Random isotopes in a harmonic plane of coupled ladders: the zero-point energy

Atoms of mass 1 on the infinite plane of coupled ladders (a square lattice whose horizontal bonds are, column by column, rungs and links) have one displacement x each. A site has 2 leg bonds, 1 rung bond and 1 link bond. A bond costs ½K(x_i − x_j)², with K = 2 (leg), 4 (rung) and 1 (link). Independently, with probability 1/3, each atom has its mass multiplied by 1/9.
Bound the quantum ground-state energy per atom, e, with ħ = 1.

Bounds and ranges, including those in percent, are rounded outwards (lower ends down, upper ends up). Gaps and other percentages come from the printed bounds.

Let ξ = 1 or 9 be the factor on an atom's inverse mass, so that ξ_k = ⟨ξᵏ⟩ = 11/3, 83/3, 731/3, 6563/3, 59051/3. With D the force-constant matrix in mass-weighted coordinates, e = ½ tr √D per atom. This is 1.4206 to 1.4208 if every ξ = 1, and 4.2619 to 4.2622 if every ξ = 9. It is jointly concave in the ξ's and, as a trace norm, jointly convex in their square roots. By Jensen's inequality, the uniform crystal with ξ = 11/3 gives e ≤ 2.721, and that with ξ = 25/9 = ⟨√ξ⟩² gives e ≥ 2.367. The latter is also the energy of two pure domains, up to rounding.

At most μ₀ = 1 mode per atom can have ω > 0. The moments μ_k = tr Dᵏ per atom are sums over closed walks on the atoms. Staying has the weight 9/m, and stepping along a bond −K/m. Using one atom j times brings a factor ξ_j:
μ₁ = 9ξ₁ = 33
μ₂ = 81ξ₂ + 25ξ₁² = 23194/9
μ₃ = 729ξ₃ + 675ξ₁ξ₂ = 246108
μ₄ = 6561ξ₄ + 8100ξ₁ξ₃ + 4339ξ₂² + 672ξ₁²ξ₂ + 272ξ₁⁴ = 2042056040/81
μ₅ = 59049ξ₅ + 91125ξ₁ξ₄ + 104130ξ₂ξ₃ + 15120ξ₁²ξ₃ + 15120ξ₁ξ₂² + 12240ξ₁³ξ₂ = 24335136592/9

Now 2e sums ω over the modes, and μ_k sums ω²ᵏ. By Hölder's inequality, e ≤ ½√(μ₀μ₁) ≤ 2.8723 and e ≥ ½√(μ₁³/μ₂) ≥ 1.8671. Polynomials that are nonnegative for ω ≥ 0 and have no odd power beyond ω, summed over the modes, do better:
(ω − 3)²(ω − 10)²(ω² + 26ω + 199) = ω⁶ − 248ω⁴ + 26191ω² − 131820ω + 179100 ≥ 0, so 263640e ≤ 179100μ₀ + 26191μ₁ − 248μ₂ + μ₃, or e ≤ 2.4670.
ω(ω − 5)²(ω − 10)²(11ω³ + 330ω² + 3475ω + 13500) = 11ω⁸ − 2850ω⁶ + 256875ω⁴ − 11562500ω² + 33750000ω ≥ 0, so 67500000e ≥ 11562500μ₁ − 256875μ₂ + 2850μ₃ − 11μ₄, or e ≥ 2.1282.

Such polynomials with n double roots need the moments up to μ_2n, and the best roots are Gauss nodes. The moments are exact, from an expansion in the fluctuations of ξ with the listed number of terms.
n | μ_2n/μ_(2n−1) | terms | e ≥ | e ≤ | gap/upper bound | seconds from n − 1 to n
2 | 102 | 330 | 2.136 | 2.466 | 13% | 0.003
3 | 111 | 1812 | 2.295 | 2.421 | 5.2% | 0.006
4 | 118 | 9186 | 2.336 | 2.408 | 3.0% | 0.02
5 | 122 | 44430 | 2.351 | 2.401 | 2.1% | 0.06
6 | 125 | 210348 | 2.362 | 2.395 | 1.4% | 0.3
7 | 127 | 978666 | 2.3720 | 2.3927 | 0.87% | 3
In all, 2.3720 ≤ e ≤ 2.3927.

The random mixture lies 0.1% to 1.1% above two pure domains, so zero-point motion strictly favours demixing. At other probabilities, with n = 6 or the domains for the lower bound:
probability | μ₁ | μ₂ | e ≥ | e ≤ | excess over domains
0.1 | 16.2 | 810 | 1.7047 (domains) | 1.7193 | at most 0.86%
0.25 | 27 | 1926 | 2.1309 (domains) | 2.1544 | at most 1.2%
0.5 | 45 | 3946 | 2.8417 | 2.8718 | 0.007% to 1.076%
0.75 | 63 | 6166 | 3.5535 | 3.5756 | 0.04% to 0.68%
0.9 | 73.8 | 7594 | 3.9777 (domains) | 3.9908 | at most 0.33%